Two-sided bounds on the π ionization energies of pyridazine

Pyridazine, C₄H₄N₂, is the planar ring N–N–CH–CH–CH–CH, numbered 1 to 6 in that order. The ring atoms lie on a circle in the yz plane, with z pointing from its centre to the middle of N1–N2 and numbers increasing from +z towards +y, and outside bonds are radial. Its bonds, and their symmetric copies, are N1–N2 = 1.32, N2–C3 = 1.33, C3–C4 = 1.40, C4–C5 = 1.39 and C–H = 1.09 Å. Ĥ is the Coulomb Hamiltonian of 6 π electrons (36 more are frozen) in 6 orbitals: π₁² π₂² π₃² of Hartree–Fock (RHF) in cc-pVDZ, and the 3 virtual π combinations closest to the STO-3G space. Its rounded integrals define a finite-basis problem, not the continuum one. Energies are in eV, with totals counted from E(RHF) = −262.667 Eh. The Fock levels are π₁ −15.65 (26% each on N1 and N2), π₂ −10.83 (33% each on C4 and C5), π₃ −10.43 (32% each on C3 and C6), π₄ 4.90 (25% each on N1 and N2), π₅ 5.62 (34% each on C3 and C6) and π₆ 11.51 (20% each on C4 and C5). Percentages are uncertified weights of orbitals on atoms and, below, of vectors in excitations i → a of the RHF determinant (only the largest are listed).

ψ is the lowest of 92 ¹A₁ states (in C₂v). Bound the vertical ionization energies I₁ ≤ I₂ ≤ …, counted within each symmetry, to ²A₂ and ²B₁ states of C₄H₄N₂⁺ in the same orbitals, with trial spaces of up to n + 1 holes and n particles (1h, 2h1p, …) and sharp floors under higher levels. Bounds are rounded outwards. Widths are taken from the printed bounds; other table entries, intermediate steps and diagnostics use unrounded values.

As exceptions, the intervals for I + ε and comparisons between bounds come from the printed numbers. In the tables, the Ritz value θ₁ is an upper bound, and so is rounded up.

A converged Temple bound fixes ψ's energy at −2.0924. Counted from there, Ritz values θ_j are upper bounds on I_j. Let W be the Gram matrix of their residuals, with W₁₁ = σ₁². Let β_m be level m + 1, rounded down after an untimed diagonalization and proved by a Cholesky factorization, so that I_(m+1) ≥ β_m. If θ_m < β_m, the eigenvalues of the m×m matrix θ_j δ_jk − W_jk/√((β_m − θ_j)(β_m − θ_k)) are lower bounds on I₁ to I_m (Lehmann; Temple for m = 1).

²A₂ has 105 states, beginning with 90% π₃ hole, 34% π₂² → π₄, 32% π₃² → π₄ and 52% π₂ π₃ → π₅, and β₁ = 17.32, β₂ = 18.15 and β₃ = 19.78. The bare π₃ hole has θ = 10.433 + 2.092, and 28% of its variance is from 2h1p terms; its largest part is 14% π₂² π₃ → π₄². At 4h3p, θ₁ = 10.600, θ₂ = 17.363, W₁₁ = 0.9717, W₂₂ = 1.718 and |W₁₂| = 0.05739. Temple gives I₁ ≥ 10.600 − 0.9717/(17.32 − 10.600) ≈ 10.45. For m = 2 the diagonal is 10.600 − 0.9717/7.550 = 10.47 and 17.363 − 1.718/0.787 = 15.18, and the coupling 0.05739/√(7.550×0.787) = 0.0235, so I₁ ≥ 10.47 and I₂ ≥ 15.18.
space | size | ms | θ₁ | σ₁ | I₁ ≥ (m = 1) | I₁ ≥ (m = 2) | I₁ ≥ (m = 3) | I₂ without β₁
1h | 1 | 0.6 | 12.53 | 6.21 | 4.49 | – | – | –
2h1p | 15 | 0.8 | 11.78 | 5.24 | 6.81 | – | – | ≤ 18.93
3h2p | 52 | 1 | 10.66 | 1.72 | 10.21 | −39.85 | 3.87 | [10.32, 17.91]
4h3p | 90 | 2 | 10.61 | 0.986 | 10.45 | 10.47 | 10.49 | [16.62, 17.37]
5h4p | 103 | 2 | 10.5804 | 0.0484 | 10.5799 | 10.5800 | 10.5800 | [17.255, 17.327]
At 4h3p, m = 3 is 1.3 times as tight as Temple. At 3h2p, m = 2 is 110 times looser than Temple.

²B₁ has 105 states, beginning with 89% π₂ hole, 67% π₁ hole, 50% π₃² → π₅ and 33% π₂ π₃ → π₄, and β₁ = 14.15, β₂ = 17.30 and β₃ = 18.47. The bare π₂ hole has θ = 10.833 + 2.092, and 29% of its variance is from 2h1p terms; its largest part is 13% π₁ π₂ π₃ → π₅ π₆. At 3h2p, Temple gives I₁ ≥ 10.962 − 1.818²/(14.15 − 10.962) ≈ 9.92.
space | size | ms | θ₁ | σ₁ | I₁ ≥ (m = 1) | I₁ ≥ (m = 2) | I₁ ≥ (m = 3) | I₂ without β₁
1h | 2 | 0.7 | 12.93 | 6.32 | −19.68 | – | – | ≤ 17.75
2h1p | 15 | 0.9 | 12.09 | 5.27 | −1.39 | −1.50 | – | [6.78, 15.60]
3h2p | 53 | 1 | 10.97 | 1.82 | 9.92 | 10.44 | −20.85 | [12.87, 14.29]
4h3p | 90 | 2 | 10.90 | 1.07 | 10.54 | 10.71 | 10.74 | [13.90, 14.19]
5h4p | 104 | 2 | 10.8739 | 0.0451 | 10.8731 | 10.8734 | 10.8735 | [14.1577, 14.1589]
At 4h3p, m = 3 is 2.2 times as tight as Temple. At 3h2p, m = 3 is 30 times looser than Temple.

The best bounds, including those from β, compare with Koopmans' theorem (ε is the Fock level, as rounded) as follows, for the distinct tabulated levels enclosed to within 2 eV:
state | largest part | I | width/I | Koopmans' −ε | I + ε
1 ²A₂ | 90% π₃ hole | [10.5800, 10.5804] | 0.0038% | 10.43 | [0.1500, 0.1504]
1 ²B₁ | 89% π₂ hole | [10.8735, 10.8739] | 0.0037% | 10.83 | [0.0435, 0.0439]
2 ²B₁ | 67% π₁ hole | [14.1577, 14.1589] | 0.0085% | 15.65 | [−1.4923, −1.4911]
2 ²A₂ | 34% π₂² → π₄ | [17.32, 17.327] | 0.040% | – | –